Closed-walk bounds for the Γ-matrix Kitaev model on the breathing pyrochlore lattice, K = (3, 1)

Eight-level systems, each with seven anticommuting Hermitian matrices Γ that square to 1, sit on the infinite breathing pyrochlore lattice. Its 3D cell has four sites (A1 to A4), and A2(0,0,1) is A2 shifted by (0,0,1) cells. Each cell's twelve bonds form two symmetry classes:
class 1, K₁ = 3: A1–A2, A1–A3, A1–A4, A2–A3, A2–A4, A3–A4 (making tetrahedra)
class 2, K₂ = 1: A1–A2(0,0,1), A1–A3(0,−1,0), A1–A4(−1,0,0), A2–A3(0,−1,−1), A2–A4(−1,0,−1), A3–A4(−1,1,0) (making tetrahedra)
A site uses a different Γ for each of its bonds in H = Σ K ΓᵢΓⱼ. Bound the ground-state energy per site, e, without assuming a flux sector.

Bounds are rounded outwards (lower ones down, upper ones up), and any percentage after “over” down. Gaps come from the printed bounds.

Kitaev's mapping turns H into free Majorana fermions with conserved bond signs uᵢⱼ = −uⱼᵢ = ±1. For the best signs, e = −⟨|ε|⟩/2, averaged over the eigenvalues ε of Mᵢⱼ = iKuᵢⱼ. Row sums show |ε| ≤ 12. The moments μₙ = ⟨εⁿ⟩ count closed walks, and odd loops cancel against their reverses. Let w₁, w₂, w₃ be the mean product of iu around these loops, from −1 (π flux) to 1:
w₁: A1–A2–A3–A4, three squares a cell
w₂: A1–A2(0,0,1)–A3(0,−1,0)–A4(−1,0,0), three squares a cell
w₃: A1–A3–A2(0,1,1)–A1(0,1,1)–A3(0,0,1)–A2(0,0,1), four hexagons a cell
With ΣK² = 30 at A1,
  μ₂ = 30
  μ₄ = 1554 + 486w₁ + 6w₂
  μ₆ = 90720 + 48114w₁ + 1026w₂ + 324w₃
  μ₈ = 5638782 + 3811212w₁ + 126732w₂ + 64800w₃ + 149688v
where −1 ≤ v ≤ 1 averages the 330 further loops a cell that 8 steps can trace.

Cauchy–Schwarz gives e ≥ −√μ₂/2 ≥ −2.7387. An even polynomial that touches t = |ε| from above at 4 and 7 uses more:
  116816 + 13605t² − 158t⁴ + t⁶ − 74536t = (t − 4)²(t − 7)²(149 + 22t + t²) ≥ 0.
Averaging gives 74536⟨|ε|⟩ ≤ 370154 − 28674w₁ + 78w₂ + 324w₃, which is at most 399230, at w₁ = −1, w₂ = 1 and w₃ = 1. So e ≥ −199615/74536 > −2.6782.

For a trial sector, take u = 1 along each bond as listed, but −1 on A1–A2, A1–A4, A1–A2(0,0,1) and A2–A3(0,−1,−1), repeated in every cell. Then w₁ = −1, w₂ = −1 and w₃ = 1, and this sector has μ₄ = 1062 and μ₆ = 41904. Hölder's inequality gives e ≤ −√(μ₂³/μ₄)/2 ≤ −2.5210, and polynomials under |ε| of degree 8 and 32 give −2.6633 and −2.6736. An uncertified band sum is −2.6737.

Any even polynomial above |ε| on [0, 12] bounds e from below once every loop is given its worst flux. A linear program picks one of each degree, and Sturm's theorem checks it. The last two columns describe the uncertified optimum, and like the gap they use the loop relations.
degree | loop types | e ≥ | with loop relations | relative gap to −2.6736 | touches at t | w₁, w₂, w₃
2 | 0 | −2.7387 | −2.7387 | 2.4% | 5.5 | –
4 | 2 | −2.7140 | −2.7140 | 1.5% | 5.3, 12.0 | −1, −1
6 | 3 | −2.6764 | −2.6763 | 0.10% | 4.4, 6.8 | −1, 0.33, 1
8 | 23 | −2.6764 | −2.6755 | 0.071% | 4.4, 6.7, 12.0 | −1, 0.33, 1
10 | 222 | −2.6764 | −2.6740 | 0.015% | 4.0, 5.6, 6.8 | −1, −1, 1
Two loops of type 2 merge into one of type 2, whose sign is minus their product. That relation requires 3w₂ ≤ 1. Without the relations, the optimum at degree 6 has w₂ = 1, which makes the left side 3.

The best lower bound is the table's entry for degree 10 with loop relations, from a separate polynomial that isn't printed. So −2.6740 ≤ e ≤ −2.6736. At degree 10 with the loop relations, w₁ ≥ −0.99 would force e ≥ −2.6719, so over 99% of those squares have π flux; and w₃ ≤ 0.82 would force e ≥ −2.6735, so over 91% of those hexagons have zero flux.